Do 4dπ and 4fπ cross in MgH¹²⁺?

An electron in ℝ³ has H = −½Δ − 12/r_A − 1/r_B in atomic units, with A and B fixed R apart. In ξ = (r_A+r_B)/R and η = (r_B−r_A)/R, the level 4dπ has axial angular momentum m = 1, one node in ξ and one node in η, and 4fπ has m = 1, no node in ξ and 2 nodes in η (the names are those of the united atom). Are their energies E(R) ever equal?

Bounds are rounded outwards (lower ones down, upper ones up). The column "apart by at least" and the percentage come from the printed bounds.

4dπ starts from charge 13's 4d as −169/32 − 0.3018R². 3pπ and 4dπ never cross, so at large R they end at −8 (n = 3 on A) and −9/2 (n = 4 on A), 4dπ with parabolic numbers n₁ = 1, n₂ = 1. There it is about −9/2 − 1/R.
4fπ starts from charge 13's 4f as −169/32 − 0.1509R². 2pπ, 3dπ and 4fπ never cross, so at large R they end at −18 (n = 2 on A), −8 (n = 3 on A) and −9/2 (n = 4 on A), 4fπ with parabolic numbers n₁ = 0, n₂ = 2. There it is about −9/2 − 1/R − 1/R².
These series put 4dπ lower at small R and 4fπ lower at large R.

With E = −2p²/R², 2r_Ar_B(H−E) is the sum of X = −∂(ξ²−1)∂ + 1/(ξ²−1) + p²(ξ²−1) − 13Rξ on ξ > 1 and Y = −∂(1−η²)∂ + 1/(1−η²) + p²(1−η²) − 11Rη on |η| < 1. 4dπ pairs X's second eigenvalue α with Y's second β, and 4fπ the lowest with the third. As α + β grows with p and vanishes at the level, a level is above a trial energy exactly when its α + β > 0 there. On Laguerre and Legendre series, X and Y are diagonal plus a sum of squares. Dropping the squares beyond a cut gives exact floors under α and β, and zeroing the coefficients beyond it gives ceilings.
At R = 0.25 and p = 0.40665, 4dπ has α ≤ −6.1759 and β ≤ 6.1731, so α + β ≤ −0.0028; 4fπ has α ≥ −12.149 and β ≥ 12.151, so α + β ≥ 0.002. So 4dπ < −2(0.40665/0.25)² < 4fπ.
At R = 0.4 and p = 0.651, 4dπ has α ≥ −6.399 and β ≥ 6.407, so α + β ≥ 0.008; 4fπ has α ≤ −12.40 and β ≤ 12.39, so α + β ≤ −0.01. So 4fπ < −2(0.651/0.4)² < 4dπ.
Hence they cross between 0.25 and 0.4. At 0.4, cuts at N Laguerre and L Legendre terms give:
N | L | 4fπ | 4dπ | apart by at least | time
3 | 4 | [−5.48, −5.29] | [−5.48, −5.25] | overlap | 6 ms
4 | 6 | [−5.3049, −5.3046] | [−5.2934, −5.2924] | 0.0112 | 6 ms

Bisecting [0.25, 0.4], with cuts that enclose each level to 1/30 of their difference before rounding:
R | 4dπ | 4fπ | lower | N, L (each the larger of the two levels')
0.3 | [−5.29492, −5.29491] | [−5.29467, −5.29466] | 4dπ | 7, 7
0.35 | [−5.2951, −5.2949] | [−5.2995, −5.2993] | 4fπ | 5, 6
0.32 | [−5.2952, −5.2951] | [−5.2966, −5.2964] | 4fπ | 6, 6
0.31 | [−5.29509, −5.29508] | [−5.29557, −5.29555] | 4fπ | 7, 7
0.305 | [−5.29501, −5.29500] | [−5.29512, −5.29510] | 4fπ | 8, 7
0.302 | [−5.29496, −5.29495] | [−5.29485, −5.29484] | 4dπ | 8, 7
0.304 | [−5.294993, −5.294991] | [−5.295022, −5.295020] | 4fπ | 9, 7
0.303 | [−5.294975, −5.294973] | [−5.294933, −5.294931] | 4dπ | 9, 7
A crossing lies in [0.303, 0.304], a range of 0.33%. The product RE falls as R grows, by the virial theorem, so the energy there is between 0.304×(−5.295)/0.303 ≥ −5.313 and 0.303×(−5.2949)/0.304 ≤ −5.277, using long cuts for 4dπ's floor at 0.304 and its ceiling at 0.303.

There, uncertified, 4dπ has kinetic energy 5.300, ⟨ξ⟩ = 5.22 and ⟨η⟩ = −0.05 in its eigenfunctions of X and Y, and 4fπ has 5.322, 7.08 and −0.05, so the slopes differ by 0.022/0.303 ≈ 0.073. Both have m = 1, yet the non-crossing rule fails, because α is a further conserved quantity: about −6.25 for 4dπ and −12.2 for 4fπ.

Since RE falls, on a stretch [x, y] the difference 4dπ − 4fπ is at least (y × 4dπ's floor at y − x × 4fπ's ceiling at x)/y:
on [0.784, 0.8], (0.784×5.35 − 0.8×5.22)/0.8 ≥ 0.0230;
on [0.769, 0.784], (0.769×5.35 − 0.784×5.22)/0.784 ≥ 0.0276;
on [0.755, 0.769], (0.755×5.35 − 0.769×5.23)/0.769 ≥ 0.0226;
on [0.742, 0.755], (0.742×5.34 − 0.755×5.23)/0.755 ≥ 0.0180;
on [0.729, 0.742], (0.729×5.34 − 0.742×5.23)/0.742 ≥ 0.0164;
on [0.717, 0.729], (0.717×5.34 − 0.729×5.24)/0.729 ≥ 0.0120;
on [0.706, 0.717], (0.706×5.34 − 0.717×5.24)/0.717 ≥ 0.0180;
on [0.4, 0.40056], (0.4×5.304 − 0.40056×5.294)/0.40056 ≥ 0.00258.
With 116 more such stretches, not shown, that excludes a crossing from 0.4 to 0.8.